Ten impenetrable particles of unequal masses

Point particles of masses 6, 3, 3, 4, 3, 6, 6, 3, 3 and 6 keep that order in a hard box of length 1. H = −Σ(1/mᵢ)∂ᵢ², and ψ vanishes at every contact, so this is a billiard in a 10-simplex. Bound its ground energy E, in units of π².

Bounds are rounded outwards (lower ones down, upper ones up). Percentages come from the printed bounds.

Equal masses m are free fermions with E = 385/m, and adding mass lowers E, so 385/6 ≤ E ≤ 385/3.

Let s₀, …, s₁₀ be the gaps. Their product φ is positive, and its local energy Hφ/φ, whose minimum is a lower bound (Barta), is 1/(3s₀s₁) + 2/(3s₁s₂) + 2/(3s₂s₃) + 1/(2s₃s₄) + 2/(3s₄s₅) + 1/(3s₅s₆) + 1/(3s₆s₇) + 2/(3s₇s₈) + 2/(3s₈s₉) + 1/(3s₉s₁₀). Apply AM–GM with the weights (7, 7, 8, 6, 8, 5, 5, 8, 7, 7)/68. The resulting monomial is least at s = (7, 14, 15, 14, 14, 13, 10, 13, 15, 14, 7)/136, so π²E ≥ 8×68³/(7¹⁴·10¹⁰·13²⁶·14⁵⁶·15³⁰·21¹⁴·24³⁰·30¹⁰·42¹⁴)^(1/68), or E ≥ 58.08.

Dropping the kinetic energy of every (k + 1)-th particle turns it into a wall that may stand anywhere. A block between walls costs e/length², and by Hölder the blocks together cost at least (Σ∛e)³. Unequal blocks are triangles and tetrahedra, certified by finite elements. Their e and all cube roots are rounded down.

k | frozen particles | blocks' masses and e | cost
1 | 1, 3, 5, 7, 9 | (3) 1/3; (4) 1/4; (6) 1/6; (3) 1/3; (6) 1/6 | (0.693 + 0.629 + 0.550 + 0.693 + 0.550)³ ≥ 30.22
1 | 2, 4, 6, 8, 10 | (6) 1/6; (3) 1/3; (3) 1/3; (6) 1/6; (3) 1/3 | (0.550 + 0.693 + 0.693 + 0.550 + 0.693)³ ≥ 32.12
2 | 1, 4, 7, 10 | (3, 3) 5/3; (3, 6) 1.214; (3, 3) 5/3 | (1.185 + 1.066 + 1.185)³ ≥ 40.56
2 | 2, 5, 8 | (6) 1/6; (3, 4) 1.450; (6, 6) 5/6; (3, 6) 1.214 | (0.550 + 1.131 + 0.941 + 1.066)³ ≥ 50.16
2 | 3, 6, 9 | (6, 3) 1.214; (4, 3) 1.450; (6, 3) 1.214; (6) 1/6 | (1.066 + 1.131 + 1.066 + 0.550)³ ≥ 55.43
3 | 1, 5, 9 | (3, 3, 4) 4.237; (6, 6, 3) 3.054; (6) 1/6 | (1.618 + 1.450 + 0.550)³ ≥ 47.35
3 | 2, 6, 10 | (6) 1/6; (3, 4, 3) 4.304; (6, 3, 3) 3.752 | (0.550 + 1.626 + 1.553)³ ≥ 51.85
3 | 3, 7 | (6, 3) 1.214; (4, 3, 6) 3.381; (3, 3, 6) 3.752 | (1.066 + 1.500 + 1.553)³ ≥ 69.88
3 | 4, 8 | (6, 3, 3) 3.752; (3, 6, 6) 3.054; (3, 6) 1.214 | (1.553 + 1.450 + 1.066)³ ≥ 67.36

Each particle moves in k of its k + 1 rows, so E ≥ 30.22 + 32.12 ≥ 62.34, E ≥ (40.56 + 50.16 + 55.43)/2 ≥ 73.07 and E ≥ (47.35 + 51.85 + 69.88 + 67.36)/3 ≥ 78.81. From above, try Πsᵃ, with a power a for each gap.

gap | adjacent Σ1/m | a | Σ(1/m)/(2a − 1) | mean s
s₀ | 1/6 | 1 | 1/6 | 3/41.5 = 0.072
s₁ | 1/6 + 1/3 = 1/2 | 3/2 | 1/4 | 4/41.5 = 0.096
s₂ | 1/3 + 1/3 = 2/3 | 3/2 | 1/3 | 4/41.5 = 0.096
s₃ | 1/3 + 1/4 = 7/12 | 3/2 | 7/24 | 4/41.5 = 0.096
s₄ | 1/4 + 1/3 = 7/12 | 3/2 | 7/24 | 4/41.5 = 0.096
s₅ | 1/3 + 1/6 = 1/2 | 3/2 | 1/4 | 4/41.5 = 0.096
s₆ | 1/6 + 1/6 = 1/3 | 5/4 | 2/9 | 3.5/41.5 = 0.084
s₇ | 1/6 + 1/3 = 1/2 | 3/2 | 1/4 | 4/41.5 = 0.096
s₈ | 1/3 + 1/3 = 2/3 | 3/2 | 1/3 | 4/41.5 = 0.096
s₉ | 1/3 + 1/6 = 1/2 | 3/2 | 1/4 | 4/41.5 = 0.096
s₁₀ | 1/6 | 1 | 1/6 | 3/41.5 = 0.072

With Σ(2a + 1) = 41.5 and the fourth column's sum, Dirichlet's integral gives π²E ≤ 40.5×39.5×(101/36)/4. A polynomial factor improves on it:

degree | terms | E ≤ | excess over 78.81 | time
0 | 1 | 113.7 | 44% | 9 ms
1 | 11 | 112.8 | 43% | 9 ms
2 | 66 | 104.5 | 33% | 20 ms
3 | 286 | 102.3 | 30% | 0.2 s

So 78.81 ≤ E ≤ 102.3, where the lower bound is that of k = 3. The last trial state has the mean gaps (0.067, 0.095, 0.103, 0.100, 0.099, 0.095, 0.083, 0.095, 0.103, 0.094, 0.066).